The ground-state spin of Ni₁₂Cu₅ as a sawtooth chain of 8 triangles

Sites 1…5, 7, 11, 13…17 are Ni²⁺ (s = 1); sites 6, 8, 9, 10, 12 are Cu²⁺ (s = 1/2). H = Σ J Sᵢ·Sⱼ over 24 bonds (model values, cm⁻¹):
J = 100 on 8–9, 9–10
J = 40 on 5–6, 6–7, 7–8, 7–9, 9–11, 10–11, 11–12, 12–13
J = 12 on 1–2, 1–3, 2–3, 3–4, 3–5, 4–5, 5–7, 11–13, 13–14, 13–15, 14–15, 15–16, 15–17, 16–17
Without diagonalizing, which total spin from 1/2 to 29/2 has the least energy E(S)? M is the total Sᶻ.

Bounds are rounded outwards (lower ones down, upper ones up). Differences and the percentage come from the printed bounds.

Lieb–Mattis fails on the loop 1–2–3–1, with its 3 antiferromagnetic bonds. A best collinear state turns 3, 6, 9, 12, 15 down and frustrates 1–2, 4–5, 5–7, 7–8, 10–11, 11–13, 13–14, 16–17, for an energy −378 + 2×112 = −154 and |M| = 15/2. Others tie with it at |M| = 1/2, 3/2, 5/2, 7/2, 9/2, 11/2 and 13/2. A matrix-product state certifies E(5/2) ≤ −341.39. Any sector with a lower bound above that is out.

Split H − (430/7)M into solvable pieces, whose minima add up to a lower bound. S(A) sums the spins on the sites A, and a ⊗ b → c gives the sizes of two spins and of their sum. M′ is a piece's own M:
  (20/7) S₁·S₂ − (40/7)M′ is least at 1 ⊗ 1 → 1: (20/7)×(−1) − (40/7)×1 = −60/7; likewise S₁₆·S₁₇
  (64/7) S₅·S₆ − (96/7)M′ is least at 1 ⊗ 1/2 → 1/2: (64/7)×(−1) − (96/7)×(1/2) = −16; likewise S₁₂·S₁₃
  (20/7) S₃·S(1,2,4) − (80/7)M′ is least at 1 ⊗ 3 → 3: (20/7)×(−1) − (80/7)×3 = −260/7; likewise S₁₅·S(14,16,17)
  (20/7) S₅·S(3,6) − (30/7)M′ is least at 1 ⊗ 3/2 → 1/2: (20/7)×(−5/2) − (30/7)×(1/2) = −65/7; likewise S₁₃·S(12,15)
  (20/7) S₅·S(4,6) − (50/7)M′ is least at 1 ⊗ 3/2 → 3/2: (20/7)×(−1) − (50/7)×(3/2) = −95/7; likewise S₁₃·S(12,14)
  (92/7) S₆·S(5,7) is least at 1/2 ⊗ 2 → 3/2: (92/7)×(−3/2) = −138/7; likewise S₁₂·S(11,13)
  (104/7) S₇·S(6,8) − (128/7)M′ is least at 1 ⊗ 1 → 1: (104/7)×(−1) − (128/7)×1 = −232/7; likewise S₁₁·S(10,12)
  60 S₉·S(8,10) − 18M′ is least at 1/2 ⊗ 1 → 1/2: 60×(−1) − 18×(1/2) = −69
  (104/7) S₉·S(7,8,10,11) is least at 1/2 ⊗ 3 → 5/2: (104/7)×(−2) = −208/7
  (32/7) S(1,2,3)² − (192/7)M′ is least at spin 2: (32/7)×6 − (192/7)×2 = −192/7; likewise S(15,16,17)²
  (32/7) S(3,4,5)² − (128/7)M′ is least at spin 1: (32/7)×2 − (128/7)×1 = −64/7; likewise S(13,14,15)²
  6 S(5,6,7)² − 18M′ is least at spin 1/2: 6×(3/4) − 18×(1/2) = −9/2; likewise S(11,12,13)²
  (88/7) S(7,8,9)² − (176/7)M′ is least at spin 0: (88/7)×0 − (176/7)×0 = 0; likewise S(9,10,11)²
Bonds in several pieces get their full J: 64/7 + 20/7 = 12 on 1–2, 1–3, 3–4, 3–5, 4–5; 92/7 + 12 + 64/7 + 2×20/7 = 40 on 5–6; 104/7 + 92/7 + 12 = 40 on 6–7; 176/7 + 104/7 = 40 on 7–8, 7–9; 60 + 176/7 + 104/7 = 100 on 8–9 (and bonds equivalent by symmetry). The pieces' fields total 192/7 + 80/7 + 40/7 = 312/7 on 1, 2, 16, 17; 192/7 + 128/7 + 80/7 + 30/7 = 430/7 on 3, 15; 128/7 + 80/7 + 50/7 = 258/7 on 4, 14; 128/7 + 18 + 96/7 + 50/7 + 30/7 = 430/7 on 5, 6, 12, 13; 176/7 + 128/7 + 18 = 430/7 on 7, 8, 10, 11; 2×176/7 + 18 = 478/7 on 9. The field missing or in excess on single spins costs at most 4×(118/7)×1 + 2×(172/7)×1 + (48/7)×(1/2) = 120. Subtract the squares' s(s+1) terms, 1783/7. The sum is −2×60/7 − 2×16 − 2×260/7 − 2×65/7 − 2×95/7 − 2×138/7 − 2×232/7 − 69 − 208/7 − 2×192/7 − 2×64/7 − 2×9/2 − 120 − 1783/7 = −5813/7, so at M = S, E(S) ≥ −5813/7 + (430/7)S. That reaches −341.39 at S ≈ 7.96, and excludes S ≥ 17/2.

A moment bound minimizes ⟨H⟩ requiring only ⟨O†O⟩ ≥ 0 for spin polynomials O of a given degree, and that S² acts as S(S+1) in the moments used. Optimality adds two facts about a sector's lowest state: ⟨[H, Sᵢ·Sⱼ×Sₖ]⟩ = 0, and ⟨[O, [H, O]]⟩ ≥ 0 for O = Σ c Sᵢ·Sⱼ. Certified bounds on E(S) (costs are for S = 5/2), with a dash where one wasn't run:
S | multiplets | degree 1 (57 moments, <0.1 s) ≥ | degree 2 (2824, 11 s) ≥ | + optimality (2824, 18 s) ≥ | trial ≤
1/2 | 212,815 | −473.96 | −354.08 | −351.57 | −341.11
3/2 | 366,860 | −473.96 | −353.37 | −350.85 | −341.28
5/2 | 428,895 | −473.96 | −350.06 | −347.55 | −341.39
7/2 | 402,040 | −473.88 | −343.27 | −340.89 | −330.86
9/2 | 317,537 | −471.87 | −332.79 | – | –
11/2 | 215,292 | −466.77 | −318.57 | – | –
13/2 | 126,037 | −458.50 | −299.75 | – | –
15/2 | 63,608 | −447.01 | −266.79 | – | –
The spins not listed are already excluded.

Degree 1 removes none; degree 2 removes S = 9/2 to 15/2; optimality removes S = 7/2. E(5/2) is enclosed to 6.16 cm⁻¹ (1.8% of 341.39). The bounds don't decide among S = 1/2, 3/2 and 5/2. The trial energy for S = 3/2 is 0.11 cm⁻¹ above that for 5/2, and E(3/2) is enclosed to 9.57.

Uncertified mean ⟨Sᶻᵢ⟩ at M = S = 5/2 in the last relaxation (trial state in brackets): 0.32 (0.35) on {1,2,16,17}, −0.46 (−0.49) on {3,15}, 0.55 (0.38) on {4,14}, 0.12 (0.27) on {5,13}, −0.14 (−0.19) on {6,12}, 0.63 (0.69) on {7,11}, −0.08 (−0.12) on {8,10}, −0.02 (0.01) on {9}. Over all sites they add up to M, apart from rounding.